Casimir bounds for a Heisenberg magnet on the infinite kagome lattice

Site i has spin sᵢ and spin vector Sᵢ (ħ = 1), for which its name also stands. Letters name the sites of a cell, subscripts give the cell's coordinates, and H is the sum of h over all translations. Enclose the ground-state energy per cell, e₀, for
  (a) h = 4a₀₀·b₀₀ + 4a₀₀·c₀₀ + 4b₀₀·c₀₀ + a₁₀·b₀₀ + a₀₁·c₀₀ + b₀₁·c₁₀, with all spins 1/2
  (b) h = a₀₀·b₀₀ + a₀₀·c₀₀ + b₀₀·c₀₀ + 3a₁₀·b₀₀ + 3a₀₁·c₀₀ + 3b₀₁·c₁₀, with all spins 1/2
  (c) h = 3a₀₀·b₀₀ + 3a₀₀·c₀₀ + 3b₀₀·c₀₀ + 4a₁₀·b₀₀ + 4a₀₁·c₀₀ + 4b₀₁·c₁₀, with all spins 1/2
  (d) h = 3a₀₀·b₀₀ + 3a₀₀·c₀₀ + 3b₀₀·c₀₀ + 2a₁₀·b₀₀ + 2a₀₁·c₀₀ + 2b₀₁·c₁₀, with all spins 1/2

(a) Giving each term its own lowest eigenvalue, e₀ ≥ −45/4. Larger blocks can do better, and the addition of angular momenta solves some of them. Translates of a term count as the same term.

If the spins of two groups of sites add up to p ≥ q, the scalar product of their spin vectors is at least −q(p + 1). Allowing stars (a site with some of its neighbours), write h as the sum of the left sides in
  (3/2)a₀₀·(b₀₀ + c₀₀) ≥ −(3/2)·(1/2)·2 = −3/2
  (1/2)a₁₁·(c₁₀ + b₀₁ + b₁₁ + c₁₁) ≥ −(1/2)·(1/2)·3 = −3/4
  (3/2)b₀₀·(a₀₀ + c₀₀) ≥ −3/2
  (1/2)b₀₁·(c₁₀ + a₀₁ + c₀₁ + a₁₁) ≥ −3/4
  (3/2)c₀₀·(a₀₀ + b₀₀) ≥ −3/2
  (1/2)c₁₀·(a₁₀ + b₁₀ + b₀₁ + a₁₁) ≥ −3/4
The shared terms add up: 3/2 + 1/2 + 3/2 + 1/2 = 4 for a₀₀·b₀₀, a₀₀·c₀₀, b₀₀·c₀₀; 1/2 + 1/2 = 1 for a₀₁·c₀₀, a₁₀·b₀₀, b₀₁·c₁₀. So e₀ ≥ −27/4 = −6.75.

Over all pairs of a group with total spin S, Σ Sᵢ·Sⱼ = [S(S+1) − Σ sᵢ(sᵢ+1)]/2. Allowing fully connected groups, write h as the sum of the left sides in
  4[a₀₀·b₀₀ + a₀₀·c₀₀ + b₀₀·c₀₀] ≥ 4(3/4 − 3·(3/4))/2 = −3
  c₁₀·b₀₁ + c₁₀·a₁₁ + b₀₁·a₁₁ ≥ (3/4 − 3·(3/4))/2 = −3/4
So e₀ ≥ −15/4 = −3.75.

For an upper bound, take the state, repeated under the translations (x, y) with y even, with
  the singlets a₀₀·c₀₀ = a₀₁·b₀₁ = c₂₁·b₁₂ = −3/4
A bond between separate factors of the state gives ⟨Sᵢᶻ⟩⟨Sⱼᶻ⟩. Two cells give e₀ ≤ [4·(−3/4) + 4·(−3/4) − 3/4]/2 = −27/8 = −3.375.

Hence −3.75 ≤ e₀ ≤ −3.375, a gap of 11% of the trial energy's depth below the spectrum's mean (at 0).

(b) Term by term, e₀ ≥ −9.

Allowing stars, write h as the sum of the left sides in
  a₁₁·(c₁₀ + b₀₁) ≥ −(1/2)·2 = −1
  (1/2)a₁₁·(c₁₀ + b₀₁ + b₁₁ + c₁₁) ≥ −3/4
  b₀₁·(c₁₀ + a₁₁) ≥ −1
  (1/2)b₀₁·(c₁₀ + a₀₁ + c₀₁ + a₁₁) ≥ −3/4
  c₁₀·(b₀₁ + a₁₁) ≥ −1
  (1/2)c₁₀·(a₁₀ + b₁₀ + b₀₁ + a₁₁) ≥ −3/4
Here 1 + 1/2 + 1 + 1/2 = 3 for a₀₁·c₀₀, a₁₀·b₀₀, b₀₁·c₁₀; 1/2 + 1/2 = 1 for a₀₀·b₀₀, a₀₀·c₀₀, b₀₀·c₀₀. So e₀ ≥ −21/4 = −5.25.

Allowing fully connected groups, write h as the sum of the left sides in
  a₀₀·b₀₀ + a₀₀·c₀₀ + b₀₀·c₀₀ ≥ −3/4
  3[c₁₀·b₀₁ + c₁₀·a₁₁ + b₀₁·a₁₁] ≥ 3(3/4 − 3·(3/4))/2 = −9/4
So e₀ ≥ −3.

For an upper bound, take the state, repeated under the translations (x, y) with y even, with
  the singlets a₀₀·c₀₀ = b₁₁·a₂₁ = c₂₁·b₁₂ = −3/4
Two cells give e₀ ≤ [−3/4 + 3·(−3/4) + 3·(−3/4)]/2 = −21/8 = −2.625.

Hence −3 ≤ e₀ ≤ −2.625, a gap of 14% of the trial energy's depth below the spectrum's mean (at 0).

(c) Term by term, e₀ ≥ −63/4.

Allowing stars, write h as the sum of the left sides in
  (1/2)a₁₁·(c₁₀ + b₀₁) ≥ −(1/2)·(1/2)·2 = −1/2
  (3/2)a₁₁·(c₁₀ + b₀₁ + b₁₁ + c₁₁) ≥ −(3/2)·(1/2)·3 = −9/4
  (1/2)b₀₁·(c₁₀ + a₁₁) ≥ −1/2
  (3/2)b₀₁·(c₁₀ + a₀₁ + c₀₁ + a₁₁) ≥ −9/4
  (1/2)c₁₀·(b₀₁ + a₁₁) ≥ −1/2
  (3/2)c₁₀·(a₁₀ + b₁₀ + b₀₁ + a₁₁) ≥ −9/4
Here 1/2 + 3/2 + 1/2 + 3/2 = 4 for a₀₁·c₀₀, a₁₀·b₀₀, b₀₁·c₁₀; 3/2 + 3/2 = 3 for a₀₀·b₀₀, a₀₀·c₀₀, b₀₀·c₀₀. So e₀ ≥ −33/4 = −8.25.

Allowing fully connected groups, write h as the sum of the left sides in
  3[a₀₀·b₀₀ + a₀₀·c₀₀ + b₀₀·c₀₀] ≥ −9/4
  4[c₁₀·b₀₁ + c₁₀·a₁₁ + b₀₁·a₁₁] ≥ 4(3/4 − 3·(3/4))/2 = −3
So e₀ ≥ −21/4 = −5.25.

For an upper bound, take the state, repeated under the translations (x, y) with y even, with
  the singlets a₀₀·c₀₀ = b₀₁·a₁₁ = c₂₁·b₁₂ = −3/4
Two cells give e₀ ≤ [3·(−3/4) + 4·(−3/4) + 4·(−3/4)]/2 = −33/8 = −4.125.

Hence −5.25 ≤ e₀ ≤ −4.125, a gap of 27% of the trial energy's depth below the spectrum's mean (at 0).

(d) Term by term, e₀ ≥ −45/4.

Allowing stars, write h as the sum of the left sides in
  (1/2)a₀₀·(b₀₀ + c₀₀) ≥ −1/2
  a₁₁·(c₁₀ + b₀₁ + b₁₁ + c₁₁) ≥ −(1/2)·3 = −3/2
  (1/2)b₀₀·(a₀₀ + c₀₀) ≥ −1/2
  b₀₁·(c₁₀ + a₀₁ + c₀₁ + a₁₁) ≥ −3/2
  (1/2)c₀₀·(a₀₀ + b₀₀) ≥ −1/2
  c₁₀·(a₁₀ + b₁₀ + b₀₁ + a₁₁) ≥ −3/2
Here 1/2 + 1 + 1/2 + 1 = 3 for a₀₀·b₀₀, a₀₀·c₀₀, b₀₀·c₀₀; 1 + 1 = 2 for a₀₁·c₀₀, a₁₀·b₀₀, b₀₁·c₁₀. So e₀ ≥ −6.

Allowing fully connected groups, write h as the sum of the left sides in
  3[a₀₀·b₀₀ + a₀₀·c₀₀ + b₀₀·c₀₀] ≥ −9/4
  2[c₁₀·b₀₁ + c₁₀·a₁₁ + b₀₁·a₁₁] ≥ 2(3/4 − 3·(3/4))/2 = −3/2
So e₀ ≥ −15/4 = −3.75.

For an upper bound, take the state, repeated under the translations (x, y) with y even, with
  the singlets a₀₀·b₀₀ = b₀₁·c₀₁ = c₀₀·a₀₁ = −3/4
Two cells give e₀ ≤ [3·(−3/4) + 2·(−3/4) + 3·(−3/4)]/2 = −3.

Hence −3.75 ≤ e₀ ≤ −3, a gap of 25% of the trial energy's depth below the spectrum's mean (at 0).